Density-matrix conditions for a 10-site piece of the triangular lattice in the Hubbard model

The sites, with one orbital each, lie on a triangular grid:

               1
 2   3   4   5   6
   7   8   9
    10

The 16 nearest-neighbour bonds are 2–3–4–5–6, 7–8–9, 1–5, 1–6, 2–7, 3–7, 3–8, 4–8, 4–9, 5–9, 7–10 and 8–10. The Hamiltonian is H = −t Σ hᵢⱼ + U Σ nᵢ↑nᵢ↓, where hᵢⱼ = Σσ (c†ᵢσ cⱼσ + h.c.) hops along a bond. Here t = −1 and U = 6, so energies are in units of |t|.

We bound E₀, the lowest energy of this finite lattice model with 11 electrons and any spin, by minimizing ⟨H⟩ under conditions that every two-electron density matrix obeys. The dual solutions are verified in interval arithmetic.

Bounds are rounded outwards (lower ones down, upper ones up). Gaps, gains and their percentages come from the printed numbers.

The one-electron levels are −2.034, −1.836, −1.427, −1 (twice), −0.452, 0.627, 1.178, 2.335 and 3.609, so 11 free electrons leave an open shell, with one in the orbital at −0.452. The best determinant found gives E₀ ≤ 0.124 and a Lanczos vector of spin 1/2 over 52,920 determinants gives E₀ ≤ −1.496, a correlation energy of 1.620.

Averaged over spin rotations and the symmetry (1↔6), the one- and two-electron density matrices have 1883 distinct entries, which fix ⟨H⟩ and are tied by ⟨Σnᵢ⟩ = 11 and ⟨c†c(Σnᵢ − 11)⟩ = 0. Condition D asks for ⟨A†A⟩ ≥ 0 for every combination A of products cc, which gives blocks of 55 singlet and 45 triplet pairs. Alone, it lets all 55 electron pairs take the ground state of two electrons with the one-body terms divided by 10. That energy is at least −0.3550 for a singlet and −0.3870 for a triplet, so E₀ ≥ 55×(−0.3870) = −21.2850. This puts 5.50 electrons in one orbital.

Q does the same for c†c†, and G for c†c less a constant, with 100 charge and 100 spin operators. T1 and T2 ask for ⟨A†A + AA†⟩ ≥ 0 with A made of ccc or of c†cc, in which three-electron terms cancel. Here their terms lie on at most two sites or on one of the 27 connected triples. Symmetry splits the blocks further.

conditions | largest block | seconds | E₀ ≥ | gap/correlation energy
DQ | 46 | 2.0 | −5.557 | 251%
DG | 82 | 3.4 | −3.342 | 114%
DQG | 82 | 4.0 | −2.875 | 85%
DQG + T1 | 122 | 6.3 | −2.462 | 60%
DQG + T2 terms within a bond | 96 | 4.3 | −2.805 | 81%
DQG + T2 terms on any two sites | 228 | 7.7 | −2.506 | 62%
DQG + T1 + T2 | 375 | 26 | −2.156 | 41%

The optima found violate the missing conditions by these lowest eigenvalues, for A with a unit vector of coefficients over distinct products of spin orbitals.

optimum | Q (singlet, triplet) | G (charge, spin) | T1 (spin ½, 3/2) | T2 (spin ½, 3/2)
D | −4.5, −1.8 | −25, −6.4 | −4.1, −1.7 | −21, −5.4
DQ | imposed | −0.48, −0.67 | −0.13, −0.074 | −0.63, −0.65
DG | −0.18, −0.042 | imposed | −0.15, −0.031 | −0.16, −0.079
DQG | imposed | imposed | −0.066, −0.038 | −0.094, −0.056
DQG + T1 | imposed | imposed | imposed | −0.038, −0.038

A most violated T2 operator at the DQG optimum has 1%, 69% and 30% of its weight on one, two and three sites. Of the 0.719 that T1 and T2 gain together, T1 alone brings 57% and T2 within bonds 10%. Taking one block out of DQG lowers its unrounded bound by 0.469 for G's spin block, 0.437 for Q's singlets, 0.140 for G's charge block, 0.117 for D's singlets and 0.005 for Q's triplets, and by under 0.001 for D's triplets. Some of the uncertified optimal moments compare with the symmetry-averaged trial state's as follows.

moment | DQ | DQG | all five | trial state
⟨n₁⟩ | 1.105 | 1.099 | 1.079 | 1.070
⟨n₂⟩ | 1.070 | 1.065 | 1.062 | 1.061
⟨n₃⟩ | 1.087 | 1.095 | 1.102 | 1.082
⟨n₄⟩ | 1.108 | 1.118 | 1.135 | 1.167
⟨n₅⟩ | 1.125 | 1.120 | 1.117 | 1.099
⟨n₁↑n₁↓⟩ | 0.118 | 0.131 | 0.120 | 0.114
⟨n₂↑n₂↓⟩ | 0.093 | 0.101 | 0.104 | 0.111
⟨n₃↑n₃↓⟩ | 0.109 | 0.141 | 0.159 | 0.154
⟨n₄↑n₄↓⟩ | 0.125 | 0.163 | 0.192 | 0.228
⟨n₅↑n₅↓⟩ | 0.139 | 0.157 | 0.175 | 0.166
⟨h₁₅⟩ | −0.781 | −0.697 | −0.645 | −0.501
⟨h₁₆⟩ | −1.250 | −0.992 | −0.965 | −1.136
⟨h₂₃⟩ | −1.085 | −0.822 | −0.818 | −0.947
⟨h₂₇⟩ | −0.819 | −0.730 | −0.709 | −0.641
⟨h₃₄⟩ | −0.774 | −0.720 | −0.747 | −0.713
⟨S₁·S₅⟩ | −0.380 | −0.171 | −0.127 | −0.038
⟨S₁·S₆⟩ | −1.034 | −0.433 | −0.408 | −0.578
⟨S₂·S₃⟩ | −0.780 | −0.282 | −0.295 | −0.378
⟨S₂·S₇⟩ | −0.406 | −0.211 | −0.204 | −0.135
natural occupation 5 | 1.730 | 1.595 | 1.562 | 1.638
natural occupation 6 | 1.283 | 1.219 | 1.223 | 1.062
natural occupation 7 | 0.203 | 0.467 | 0.521 | 0.432

As the electron number N varies, the first three rungs give these lower bounds.

N | best determinant | trial spin | E₀ ≤ | DQ | DG | DQG | last gap/correlation energy
7 | −7.446 | 1/2 | −8.216 | −10.005 | −8.989 | −8.883 | 87%
8 | −6.774 | 0 | −7.816 | −10.406 | −8.918 | −8.781 | 93%
9 | −5.413 | 1/2 | −6.639 | −10.238 | −8.156 | −8.010 | 112%
10 | −3.697 | 0 | −5.023 | −8.874 | −6.326 | −6.172 | 87%
11 | 0.124 | 1/2 | −1.496 | −5.557 | −3.342 | −2.875 | 85%
12 | 4.294 | 0 | 2.277 | −0.943 | 0.393 | 1.448 | 41%
13 | 9.105 | 1/2 | 7.213 | 4.843 | 4.888 | 6.698 | 27%